20 + 2 unequal charges on the sphere S² with the Gaussian core exp(−3r²)

22 classical particles lie on the unit sphere in ℝ³: 20 of kind A with charge q = 1 and 2 of kind B with charge q = 3. A pair at chord distance r has the energy qq′ times exp(−3r²). Enclose the lowest total energy E₀.

Bounds are rounded outwards (lower ones down, upper ones up). Unless stated otherwise, gaps come from the printed bounds, and shares of the gap are rounded so that they add up.

With t = x·y = 1 − r²/2, two unit charges have f(t) = exp(6t − 6). The zonal polynomials of S² are P₁ = t, P₂ = (3t² − 1)/2, P₃ = (5t³ − 3t)/2, P₄ = (35t⁴ − 30t² + 3)/8, … By the addition theorem, Σ_ij z_i z_j P_k(t_ij) ≥ 0 for any weights z.

First take z = q. Then any h = Σ c_k P_k ≤ f with c₁, c₂, … ≥ 0 gives E₀ ≥ [676c₀ − 38h(1)]/2, as Σq = 26 and Σq² = 38. That is the Delsarte–Yudin problem for M = 338/19 ≈ 17.789 equal particles. If their low multipoles vanished, a particle's partners would have Σ t^j = M⟨t^j⟩ − 1, with the uniform average ⟨t^j⟩, that is −1, 4.9298, −1, 2.5579, −1, 1.5414, … The best h of degree m touches f at the nodes t of their Gauss or Radau rule, with weights w, and proves 19 Σ w f. The table uses the unrounded t and w.
m | t (w) | f(t) | lower bound
1 | −0.060 (16.79) | 0.001734 | 0.5
2 | −1 (4.15), 0.249 (12.64) | 6.144×10⁻⁶, 0.01104 | 2.65
3 | −0.611 (8.19), 0.466 (8.6) | 6.330×10⁻⁵, 0.04065 | 6.65
4 | −1 (1.77), −0.360 (8.27), 0.556 (6.74) | 6.144×10⁻⁶, 0.0002865, 0.06970 | 8.97
5 | −0.810 (4.19), −0.139 (7.05), 0.607 (5.55) | 1.925×10⁻⁵, 0.001077, 0.09471 | 10.13
6 | −1 (0.71), −0.705 (4.35), −0.075 (6.43), 0.617 (5.29) | 6.144×10⁻⁶, 3.598×10⁻⁵, 0.001579, 0.1004 | 10.29

A single h touches f at the same t for all pairs, whatever their charges. Instead give pairs of the kinds a and b their own h_ab = c_ab + Σ G_k[a, b] P_k ≤ f. If the matrices G_k are positive semidefinite, each multipole term T_k = ½ Σ_ij q_i q_j G_k[a_i, a_j] P_k(t_ij) is nonnegative, and E is a constant plus Σ_pairs qq′(f − h_ab) + Σ T_k. A certificate of degree 4, checked in interval arithmetic, is
h_AA = 0.05699 + 0.1551 P₁ + 0.1675 P₂ + 0.1232 P₃ + 0.0537 P₄
h_AB = 0.04641 + 0.114 P₁ + 0.1164 P₂ + 0.0737 P₃ + 0.0248 P₄
h_BB = 0.03513 + 0.0838 P₁ + 0.0809 P₂ + 0.0441 P₃ + 0.0115 P₄
The G_k pass an exact positivity test, with determinants 1.4×10⁻⁶, 1.8×10⁻⁶, 1.4×10⁻⁶, 2.5×10⁻⁶. The constant is qq′c_ab for each pair, less ½q² Σ_k G_k[a, a] for each particle:
E₀ ≥ 190 × 0.05699 + 120 × 0.04641 + 9 × 0.03513 − 10 × 0.4995 − 9 × 0.2203 = 9.73577.

Semidefinite programs give the best certificates. The middle columns are the dual optimum's nearest shell with at least 0.05 partners, as t (partners), and are uncertified.
degree | A around A | A around B | B around B | lower bound | seconds
1 | −0.032 (19) | −0.09 (20) | −0.148 (1) | 0.5 | 0.08
2 | 0.287 (14.38) | 0.205 (14.62) | 0.123 (1) | 2.78 | 0.09
4 | 0.618 (7.57) | 0.465 (7.67) | 0.35 (1) | 9.74 | 0.2
6 | 0.711 (5.14) | 0.508 (6.54) | 0.384 (1) | 11.654 | 0.3
8 | 0.723 (4.75) | 0.527 (5.81) | 0.431 (1) | 11.8326 | 0.5
13 | 0.726 (4.65) | 0.525 (5.86) | 0.432 (1) | 11.8375 | 0.9
22 | 0.726 (4.65) | 0.525 (5.85) | 0.432 (1) | 11.8376 | 1.2

The best of 800 numerical descents (point group C2v) has its nearest pairs in these ranges (up to four in a row).
pairs | t (partners) | energy of all such pairs
A around A | 0.79 to 0.62 (4.5), 0.5 (0.4), 0.39 (0.2), 0.33 to 0.03 (5.1) | 9.4957
A around B | 0.55 to 0.5 (6), −0.09 to −0.21 (7), −0.55 (2), −0.73 to −0.78 (4) | 2.1809
B around B | 0.38 (1) | 0.2123
So 11.8376 ≤ E₀ ≤ 11.8889. Relative to the upper bound, the gap is 13% with a single h of degree 6, and with matrices 96% at degree 1, 77% at 2, 18% at 4, 2.0% at 6, 0.47% at 8, 0.43% at 13 and 0.43% at 22.

From unrounded values, the last gap comes from T₈ (25%), f − h on AA pairs (24%), T₇ (16%), T₆ (10%) and other terms, each no larger (25% in all). In the degree-22 certificate, the top eigenvectors of G₁, G₂, …, times the charges, weight a B 2.14, 1.97, 1.68, 1.21, 0.48, −0.53, −1.76, −3.5 times as much as an A, against the charge ratio 3.